Slowest relaxation of a stirred mixture of 3 species

N particles react by
A + B ⇌ A + C, k = 1 forward, 1 back
2B ⇌ B + C, k = 3 forward, 3 back
at rates k·nn′/N, or k·n(n − 1)/N for like reactants. Bound the master equation's least nonzero decay rate Δ, over all compositions, as N → ∞.

All bounds are rounded outwards (lower ones down, upper ones up). The percentage width comes from the printed bounds.

Write dp/dt = −Hp/N. Detailed balance holds at A:B:C = 1:1:1, so H is similar to a sum of positive terms hᵢⱼ, one for each pair of particles. It conserves n(B) + n(C). Two particles: H = [[1,−1], [−1,1]] on AB,AC; H = [[6,−3], [−6,3]] on BB,BC; and H = 0 on any other pair. So a pair term has norm 9.

Upper bounds. The fractions obey a′ = 0, b′ = −ab + ac − 3b² + 3bc, c′ = ab − ac + 3b² − 3bc. Near an equilibrium, linear observables are eigenfunctions up to an error of order 1/√N, so each nonzero eigenvalue x of the linearized dynamics is at least Δ. Among the species present, its matrix is minus the Jacobian. For absent species it is instead minus the rate matrix of one such particle in that background, which counts as lost when a reaction leaves two of them. A search for equilibria with low x gave these examples. By composition A:B:C,
1:0:0 has [[0,0,0], [0,1,−1], [0,−1,1]], x²(x − 2) = 0, so Δ ≤ 2.
0:0:1 has [[1,0,0], [0,3,0], [0,0,0]], x(x − 1)(x − 3) = 0, so Δ ≤ 1.
0:1:1 has [[0,0,0], [0,3,−3], [0,−3,3]]/2, x²(x − 3) = 0, so Δ ≤ 3.
6:1:1 has [[0,0,0], [0,9,−9], [0,−9,9]]/8, x²(4x − 9) = 0, so Δ ≤ 9/4.
1:1:1 has [[0,0,0], [0,4,−4], [0,−4,4]]/3, x²(3x − 8) = 0, so Δ ≤ 8/3.
1:2:2 has [[0,0,0], [0,7,−7], [0,−7,7]]/5, x²(5x − 14) = 0, so Δ ≤ 14/5.

Lower bounds. H² sums products of pair terms that coincide (≥ 0), share one particle (T) or are disjoint (R ≥ 0). If T + tR ≥ κH for n particles and some fixed t, averaging over the n-subsets of N particles gives T + tR(n − 3)/(N − 3) ≥ κH(N − 2)/(n − 2). For large N the left side is at most H², so Δ ≥ κ/(n − 2). For n = 3, κ is the least generalized eigenvalue away from the zero mode. On the classes of connected states on which H acts:
AAB,AAC: H = [[2,−2], [−2,2]], T = [[4,−4], [−4,4]], κ = 2
ABB,ABC,ACC: H = [[8,−4,0], [−8,5,−2], [0,−1,2]], T = [[38,−23,8], [−46,28,−10], [8,−5,2]], 4κ² − 23κ + 3 = 0, κ = (23 − √481)/8
BBB,BBC,BCC: H = [[18,−6,0], [−18,12,−6], [0,−6,6]], T = [[270,−126,36], [−378,180,−54], [108,−54,18]], κ² − 18κ + 9 = 0, κ = 9 − 6√2
So Δ ≥ 0.133.
For n = 4, t = 1, κ is the least generalized eigenvalue away from the zero mode. On the classes of connected states on which H acts:
AAAB,AAAC: H = [[3,−3], [−3,3]], T + R = [[12,−12], [−12,12]], κ = 4
AABB,AABC,AACC: H = [[10,−5,0], [−10,7,−4], [0,−2,4]], T + R = [[88,−54,20], [−108,72,−36], [20,−18,16]], 5κ² − 64κ + 126 = 0, κ = (32 − √394)/5
ABBB,ABBC,ABCC,ACCC: H = [[21,−7,0,0], [−21,15,−8,0], [0,−8,9,−3], [0,0,−1,3]], T + R = [[420,−196,56,0], [−588,322,−134,24], [168,−134,88,−30], [0,8,−10,6]], 4κ³ − 123κ² + 674κ − 312 = 0, κ = 0.5095
BBBB,BBBC,BBCC,BCCC: H = [[36,−9,0,0], [−36,27,−12,0], [0,−18,18,−9], [0,0,−6,9]], T + R = [[1296,−486,108,0], [−1944,1026,−432,108], [648,−648,432,−162], [0,108,−108,54]], (κ − 18)(κ² − 45κ + 54) = 0, κ = (45 − 3√201)/2
So Δ ≥ 0.254.

Lower bounds on Δ as n grows. Knabe's version uses only the n-particle gap ε and the pair term's norm, and the other columns are κ/(n − 2):
n | largest matrix | gap ε of H ≥ | Knabe (ε − 9)/(n − 2) | t = 0 | t = 1 | t = 100 | seconds
3 | 3 | 2.575 | none | 0.133 | 0.133 | 0.133 | 0.02
4 | 4 | 3.238 | none | 0.190 | 0.254 | 0.580 | 0.03
5 | 5 | 3.981 | none | 0.235 | 0.361 | 0.806 | 0.04
7 | 7 | 5.672 | none | 0.305 | 0.540 | 0.959 | 0.05
10 | 10 | 8.536 | none | 0.378 | 0.727 | 0.9931 | 0.06
15 | 15 | 13.56 | 0.350 | 0.447 | 0.865 | 0.9976 | 0.09
25 | 25 | 23.62 | 0.635 | 0.491 | 0.934 | 0.9987 | 0.2

So 0.9987 ≤ Δ ≤ 1, a width of 0.13% of the upper bound. A worst state (uncertified) at n = 25, t = 100 has mean composition 4:≈0:96%, against 0:0:100% for the best equilibrium above.